A two-dimensional exciton moving across a magnetic field

An electron and a hole with mass ratio m_h/m_e = 4 have pseudomomentum K = 5 across a field B = 10, which puts their guiding centres K/B = 0.5 apart. In units with reduced mass and Coulomb coupling 1, their relative motion has H = ½(p + A)² + 8(x − 0.5)² + 8y² − 1/r, with A = (−3y, 3x). Enclose E, the lowest level, in the 2D continuum.

Bounds, including intermediate ones, are rounded outwards (lower ones down, upper ones up), and each ε up to which W ≥ 0 is proved is rounded down. Gaps and percentages come from the printed numbers.

Expanded, H = H₀ − 1/r with H₀ = ½p² + 12.5r² − 8x + 3L_z + 2. Its normal modes have Ω⁴ − 68Ω² + 256 = 0, or Ω = 2 and 8. So its spectrum starts at E₀ = 5.

By the diamagnetic inequality, 0.335(p + A)² − 1/r ≥ −2/0.67. The rest of H is at least 2.502, so E ≥ −0.484. Giving 0.2p² to the attraction puts its level n = 1/2 at −2/0.4. Then H₀ − 0.2p² has Ω⁴ − 48Ω² + 36 = 0, or Ω = 0.87298 and 6.8730; and a classical minimum of −1.2, so it's at least 2.672. Together, E ≥ −2.328. From above, the trial function e^(−λr) with n, m = 1/2, 0 has ⟨H⟩ = 0.5λ² − 2λ + 2 + 18.75/λ², and λ = 3.2 gives E ≤ 2.552.

To prove E ≥ ε, show that H − ε has no negative eigenvalue. For a share t of the kinetic energy, write H − ε = [t(p² + λ²)/2 − 1/r] + W. The bracket is diagonal in the Sturmians, which are Coulomb functions with the common exponent λ and ⟨1/r⟩ = 1. Its entries are tλn − 1, with n = radial nodes + |m| + ½, so only the first few are negative. If W ≥ 0, then W ≥ WP(PWP)⁻¹PW for any projector P (Aronszajn), and with P on a few Sturmians that leaves a finite matrix. For one function φ, with w = ⟨s, Wφ⟩ on each Sturmian s, the determinant changes sign, so that one negative eigenvalue is lifted, if ⟨φ, Wφ⟩ + Σw²/(tλn − 1) < 0. Sturmians left out of a table have w = 0.

Take t = 0.31, λ = 4 and ε = 0.9. Then H₀ − 0.155p² has Ω⁴ − 52.5Ω² + 68.0625 = 0, or Ω = 1.1533 and 7.1533; and a classical minimum of −186/275, so it's at least 3.4769. That is at least ε + tλ²/2 = 3.38, so W ≥ 0. For the single Sturmian φ with n, m = 1/2, 0, which L_z annihilates,
  Wφ = [1.38/r − 6.9 + 12.5r² − 8x]φ.
The table has each operator's element between s and φ at λ = 1. By scaling, w is their sum with the weights −6.9/4 = −1.725, 12.5/4³ ≈ 0.19531 and −8/4² = −0.5, plus 1.38 for s = φ.
s (n, m) | overlap | r² | x | w | tλn − 1 | w²/(tλn − 1)
1/2, 0 | 1/2 | 3/4 | 0 | 0.66398 | −0.38 | −1.1602
3/2, 0 | −1/2 | −9/4 | 0 | 0.42305 | 0.86 | 0.20811
3/2, 1 | 0 | 0 | 3√2/8 | −0.26517 | 0.86 | 0.081762
3/2, −1 | 0 | 0 | 3√2/8 | −0.26517 | 0.86 | 0.081762
5/2, 0 | 0 | 9/4 | 0 | 0.43945 | 2.1 | 0.091960
5/2, 1 | 0 | 0 | −√6/8 | 0.15309 | 2.1 | 0.011160
5/2, −1 | 0 | 0 | −√6/8 | 0.15309 | 2.1 | 0.011160
7/2, 0 | 0 | −3/4 | 0 | −0.14648 | 3.34 | 0.00642
The last column and ⟨φ, Wφ⟩ = 0.66398 add up to −0.0039 < 0. That lifts the bracket's only negative entry, so E ≥ 0.9.

A mixture φ = Σ c·s does better, at t = 0.28, λ = 4 and ε = 1.3. Then H₀ − 0.14p² has Ω⁴ − 54Ω² + 81 = 0, or Ω = 1.2426 and 7.2426; and a classical minimum of −0.56, so it's at least 3.6826. That covers ε + tλ²/2 = 3.54. With ⟨X⟩ for ⟨s, Xφ⟩ at λ = 4,
  w = ⟨s, Wφ⟩ = 2.88·n·c − 7.3⟨1⟩ + 12.5⟨r²⟩ − 8⟨x⟩ + 3⟨L_z⟩.
s (n, m) | c | ⟨1⟩ | ⟨r²⟩ | ⟨x⟩ | ⟨L_z⟩ | w | tλn − 1 | w²/(tλn − 1)
1/2, 0 | 20 | 2.8750 | 0.30469 | 0.099437 | 0 | 10.826 | −0.44 | −266.37
3/2, 0 | −3 | −3.3750 | −0.91406 | −0.29831 | 0 | 2.6382 | 0.68 | 10.235
3/2, 1 | 1 | 0.37500 | 0.11719 | 0.86179 | 0.37500 | −2.7219 | 0.68 | 10.895
3/2, −1 | 2 | 0.75000 | 0.23438 | 0.86179 | −0.75000 | −3.0496 | 0.68 | 13.677
5/2, 0 | −1 | 0.125000 | 0.796875 | 0.298311 | 0 | −0.53805 | 1.8 | 0.161
5/2, 1 | 0 | −0.21651 | −0.20297 | −0.49755 | −0.21651 | 2.3743 | 1.8 | 3.1318
5/2, −1 | 0 | −0.43301 | −0.40595 | −0.49755 | 0.43301 | 3.3660 | 1.8 | 6.2944
5/2, 2 | 0 | 0 | 0 | 0.13532 | 0 | −1.0826 | 1.8 | 0.651
5/2, −2 | 0 | 0 | 0 | 0.27063 | 0 | −2.1650 | 1.8 | 2.6040
7/2, 0 | 0 | 0.37500 | 0.046875 | −0.099437 | 0 | −1.3561 | 2.92 | 0.630
7/2, 1 | 0 | 0 | 0.14352 | −0.13532 | 0 | 2.8766 | 2.92 | 2.8338
7/2, −1 | 0 | 0 | 0.28705 | −0.13532 | 0 | 4.6707 | 2.92 | 7.4710
7/2, 2 | 0 | 0 | 0 | −0.060515 | 0 | 0.48412 | 2.92 | 0.0803
7/2, −2 | 0 | 0 | 0 | −0.12103 | 0 | 0.96824 | 2.92 | 0.321
9/2, 0 | 0 | 0 | −0.35156 | 0 | 0 | −4.3945 | 4.04 | 4.7801
9/2, 1 | 0 | 0 | −0.037058 | 0.10482 | 0 | −1.3018 | 4.04 | 0.419
9/2, −1 | 0 | 0 | −0.074116 | 0.10482 | 0 | −1.7650 | 4.04 | 0.771
11/2, 0 | 0 | 0 | 0.11719 | 0 | 0 | 1.4649 | 5.16 | 0.416
Here Σ cw = 200.3 and the last column sums to −201.0. Their total is negative, so E ≥ 1.3.

Now P takes all Sturmians with n ≤ N. The upper bound is Rayleigh–Ritz's in the same shells, with its own λ, and both are checked in interval arithmetic.
N | functions | λ | t | lower | upper | gap/binding | seconds, given λ
1/2 | 1 | 4 | 0.31 | 0.90 | 2.6 | 0.49 | 0.01
3/2 | 4 | 5.5 | 0.19 | 1.30 | 1.82 | 0.15 | 0.01
5/2 | 9 | 5.5 | 0.184 | 1.425 | 1.600 | 0.050 | 0.02
9/2 | 25 | 5.5 | 0.18 | 1.5116 | 1.5266 | 0.0043 | 0.02
13/2 | 49 | 8 | 0.0969 | 1.51964 | 1.52093 | 3.7e-4 | 0.03
19/2 | 100 | 8 | 0.09695 | 1.520425 | 1.5204434 | 5.3e-6 | 0.08
27/2 | 196 | 10 | 0.064 | 1.52043840 | 1.52043863 | 6.6e-8 | 0.08
The binding energy obeys 3.47956137 ≤ E₀ − E ≤ 3.47956160, and relative gaps use its lower end. The earlier lower bounds fall short of the best upper one by 58% (diamagnetic inequality), 111% (shared kinetic energy), 18% (one-function projection) and 6.3% (mixture).

Perturbation theory from −2 adds 6.6875 at first order, and −24.26 (|m| = 0) and −5.25 (|m| = 1) at second order. Its total, −24.8, is below the best lower bound by 756% of the binding energy.

Keeping only the lowest angular momenta, at N = 13/2 and the same λ, with t searched afresh:
max abs(m) | its weight in ψ at N = 27/2 (uncertified) | lower | upper
0 | 0.8691 | 1.12 | 2.19
1 | 0.1162 | 1.494 | 1.600
2 | 0.0130 | 1.5186 | 1.533
3 | 0.0015 | 1.5193 | 1.5224
4 | 1.6e-4 | 1.51944 | 1.52107

At N = 13/2 and λ = 8, a small t leaves more Sturmians with tλn < 1, and a large t makes W ≥ 0 fail sooner:
t | 1/(tλ) | W ≥ 0 is proved up to ε = | lower
0.01 | 12.5 | 4.643 | none found
0.02 | 6.25 | 4.286 | 1.41
0.05 | 2.50 | 3.212 | 1.5106
0.0969 | 1.29 | 1.522 | 1.51964
0.19 | 0.658 | −1.884 | −1.89

The best Ritz function's moments (uncertified), with the first trial's in brackets, are ⟨1/r⟩ ≈ 4.98 (6.40), ⟨x²⟩ ≈ 0.117 (0.0732), ⟨y²⟩ ≈ 0.0667 (0.0732), ⟨x⟩ ≈ 0.187 (0) and ⟨L_z⟩ ≈ −0.113 (0).

Varying m_h/m_e, which leaves E₀ the same:
m_h/m_e | binding at least | at most
1.25 | 3.1463 | 3.1465
2 | 3.2228 | 3.2229
4 | 3.4795 | 3.4796
5 | 3.5929 | 3.5930

The lowest level of H + gx is concave in g, and its slope is the mean ⟨x⟩. So the chords between lower bounds at ±g and E ≤ 1.52043863 enclose that mean.
g | lower at g | lower at −g | mean ≥ | ≤
2 | 1.83038251 | 1.06245400 | 0.154 | 0.229
0.2 | 1.55720276 | 1.48222527 | 0.1838 | 0.1911
0.02 | 1.52417915 | 1.51668317 | 0.18702 | 0.18778
The exciton's velocity is dE/dK = 1.6·(0.5 − ⟨x⟩), so 0.4995 ≤ dE/dK ≤ 0.5008, against 0.8 without the field.